Tsirelson's bound for a Bell operator with 6 + 4 observables

Hermitian operators Aᵢ on one system and Bⱼ on another all square to 1. Let E₀ be the least mean of H over all such operators and all states. Does the bound for numbers ±1 still hold?
  (a) H = A₁(B₁ + B₂) + A₂(2B₁ − B₂ − B₃) + A₃(B₁ + 2B₂ + B₃ + B₄) + A₄(B₁ − B₂ − B₄) + A₅(B₁ + B₃ + 2B₄) + A₆(2B₂ + B₃ + B₄)
  (b) H = A₁(B₁ + 2B₂) + A₂(3B₁ + 3B₂ − 2B₃) + A₃(3B₁ − 2B₂ + B₃ − 2B₄) + A₄(3B₁ + 3B₂ − B₄) + A₅(2B₁ + B₃ + 2B₄) + A₆(3B₂ + 3B₃ + B₄)
  (c) H = A₁(B₁ + B₂) + A₂(B₁ + B₂ − B₃) + A₃(B₁ − B₂ − B₃ + B₄) + A₄(B₁ − B₂ + B₄) + A₅(B₁ − B₃ + B₄) + A₆(B₂ + B₃ − 2B₄)

Bounds are rounded outwards (lower ones down, upper ones up). Percentages come from the rounded numbers as printed.

(a) Write H = Σ AᵢCᵢ. With numbers ±1, the best A's give −Σ|Cᵢ|, and B₁ = 1 loses nothing. The signs of the B's give Σ|Cᵢ| = 16 for ++++, 8 for +++−, 12 for ++−+, 8 for ++−−, 8 for +−++, 8 for +−+−, 10 for +−−+, 16 for +−−−. So classically H ≥ −16.

For operators, with braces for anticommutators,
  C₁² = 2 + {B₁, B₂}
  C₂² = 6 − 2{B₁, B₂} − 2{B₁, B₃} + {B₂, B₃}
  C₃² = 7 + 2{B₁, B₂} + {B₁, B₃} + {B₁, B₄} + 2{B₂, B₃} + 2{B₂, B₄} + {B₃, B₄}
  C₄² = 3 − {B₁, B₂} − {B₁, B₄} + {B₂, B₄}
  C₅² = 6 + {B₁, B₃} + 2{B₁, B₄} + 2{B₃, B₄}
  C₆² = 6 + 2{B₂, B₃} + 2{B₂, B₄} + {B₃, B₄}
Weights are chosen roughly in proportion to 1/√⟨Cᵢ²⟩ at a numerical minimum of ⟨H⟩. The anticommutators cancel or fit into squares: W = 6C₁² + 3C₂² + 2C₃² + 4C₄² + 2C₅² + 2C₆² = 80 − 2{B₁, B₃} + 2{B₁, B₄} + 11{B₂, B₃} + 12{B₂, B₄} + 8{B₃, B₄} = 143 − [(B₁ + 2B₃ − 2B₄)² + (−3B₂ − B₃ + 4B₄)² + 14(B₂ − B₃)²] ≤ 143. As ⟨AᵢCᵢ⟩² ≤ ⟨Cᵢ²⟩, Cauchy–Schwarz gives ⟨H⟩² ≤ (1/6 + 1/3 + 1/2 + 1/4 + 1/2 + 1/2)·143 = 1287/4, and E₀ ≥ −3√143/2 ≥ −17.9374.

In a singlet, spin components along unit vectors a and b have the mean product −a·b, so an Aᵢ along Cᵢ gives minus its length. With Pauli matrices Z and X, take B₁ = Z, B₂ = X, B₃ = X, B₄ = X. Then
  C₁ = Z + X, of length √2
  C₂ = 2Z − 2X, of length 2√2
  C₃ = Z + 4X, of length √17
  C₄ = Z − 2X, of length √5
  C₅ = Z + 3X, of length √10
  C₆ = 4X, of length 4
and ⟨H⟩ = −4 − 3√2 − √5 − √10 − √17 ≤ −17.7640, which breaks the classical bound.

Hence −17.9374 ≤ E₀ ≤ −17.7640, a gap of 9.8% of the trial state's violation of the classical bound (17.764 − 16 = 1.764).

(b) The signs of the B's give Σ|Cᵢ| = 24 for ++++, 24 for +++−, 22 for ++−+, 22 for ++−−, 14 for +−++, 14 for +−+−, 14 for +−−+, 18 for +−−−. So classically H ≥ −24.

For operators,
  C₁² = 5 + 2{B₁, B₂}
  C₂² = 22 + 9{B₁, B₂} − 6{B₁, B₃} − 6{B₂, B₃}
  C₃² = 18 − 6{B₁, B₂} + 3{B₁, B₃} − 6{B₁, B₄} − 2{B₂, B₃} + 4{B₂, B₄} − 2{B₃, B₄}
  C₄² = 19 + 9{B₁, B₂} − 3{B₁, B₄} − 3{B₂, B₄}
  C₅² = 9 + 2{B₁, B₃} + 4{B₁, B₄} + 2{B₃, B₄}
  C₆² = 19 + 9{B₂, B₃} + 3{B₂, B₄} + 3{B₃, B₄}
Then W = 4C₁² + 2C₂² + 4C₃² + 2C₄² + 3C₅² + 2C₆² = 239 + 20{B₁, B₂} + 6{B₁, B₃} − 18{B₁, B₄} − 2{B₂, B₃} + 16{B₂, B₄} + 4{B₃, B₄} = 302 − [(1/5)(−6B₁ + 2B₂ + 5B₃ − 4B₄)² + (2/15)(11B₁ − 12B₂ + 9B₄)² + (2/3)B₁²] ≤ 302. So ⟨H⟩² ≤ (1/4 + 1/2 + 1/4 + 1/2 + 1/3 + 1/2)·302 = 2114/3, and E₀ ≥ −26.5456.

Take B₁ = Z, B₂ = (4/5)Z + (3/5)X, B₃ = X, B₄ = X. Then
  C₁ = (13/5)Z + (6/5)X, of length √205/5
  C₂ = (27/5)Z − (1/5)X, of length √730/5
  C₃ = (7/5)Z − (11/5)X, of length √170/5
  C₄ = (27/5)Z + (4/5)X, of length √745/5
  C₅ = 2Z + 3X, of length √13
  C₆ = (12/5)Z + (29/5)X, of length √985/5
and ⟨H⟩ ≤ −26.2163, which breaks the classical bound.

Hence −26.5456 ≤ E₀ ≤ −26.2163, a gap of 15% of the trial state's violation of the classical bound (26.2163 − 24 = 2.2163).

(c) The signs of the B's give Σ|Cᵢ| = 5 for ++++, 11 for +++−, 13 for ++−+, 9 for ++−−, 9 for +−++, 5 for +−+−, 15 for +−−+, 5 for +−−−. So classically H ≥ −15.

For operators,
  C₁² = 2 + {B₁, B₂}
  C₂² = 3 + {B₁, B₂} − {B₁, B₃} − {B₂, B₃}
  C₃² = 4 − {B₁, B₂} − {B₁, B₃} + {B₁, B₄} + {B₂, B₃} − {B₂, B₄} − {B₃, B₄}
  C₄² = 3 − {B₁, B₂} + {B₁, B₄} − {B₂, B₄}
  C₅² = 3 − {B₁, B₃} + {B₁, B₄} − {B₃, B₄}
  C₆² = 6 + {B₂, B₃} − 2{B₂, B₄} − 2{B₃, B₄}
Then W = 6C₁² + 4C₂² + 2C₃² + 3C₄² + 2C₅² + 2C₆² = 59 + 5{B₁, B₂} − 8{B₁, B₃} + 7{B₁, B₄} − 9{B₂, B₄} − 8{B₃, B₄} = 114 − [(1/5)(−5B₁ + 5B₂ + 9B₄)² + (2/3)(3B₁ + 4B₃ + B₄)² + (1/39)(13B₃ + 16B₄)² + (37/65)B₄²] ≤ 114. So ⟨H⟩² ≤ (1/6 + 1/4 + 1/2 + 1/3 + 1/2 + 1/2)·114 = 513/2, and E₀ ≥ −3√114/2 ≥ −16.0157.

Take B₁ = Z, B₂ = −(5/13)Z − (12/13)X, B₃ = −(12/13)Z − (5/13)X, B₄ = (4/5)Z + (3/5)X. Then
  C₁ = (8/13)Z − (12/13)X, of length 4√13/13
  C₂ = (20/13)Z − (7/13)X, of length √449/13
  C₃ = (202/65)Z + (124/65)X, of length 106√5/65
  C₄ = (142/65)Z + (99/65)X, of length √29965/65
  C₅ = (177/65)Z + (64/65)X, of length √1417/13
  C₆ = −(189/65)Z − (163/65)X, of length √62290/65
and ⟨H⟩ ≤ −15.7843, which breaks the classical bound.

Hence −16.0157 ≤ E₀ ≤ −15.7843, a gap of 30% of the trial state's violation of the classical bound (15.7843 − 15 = 0.7843).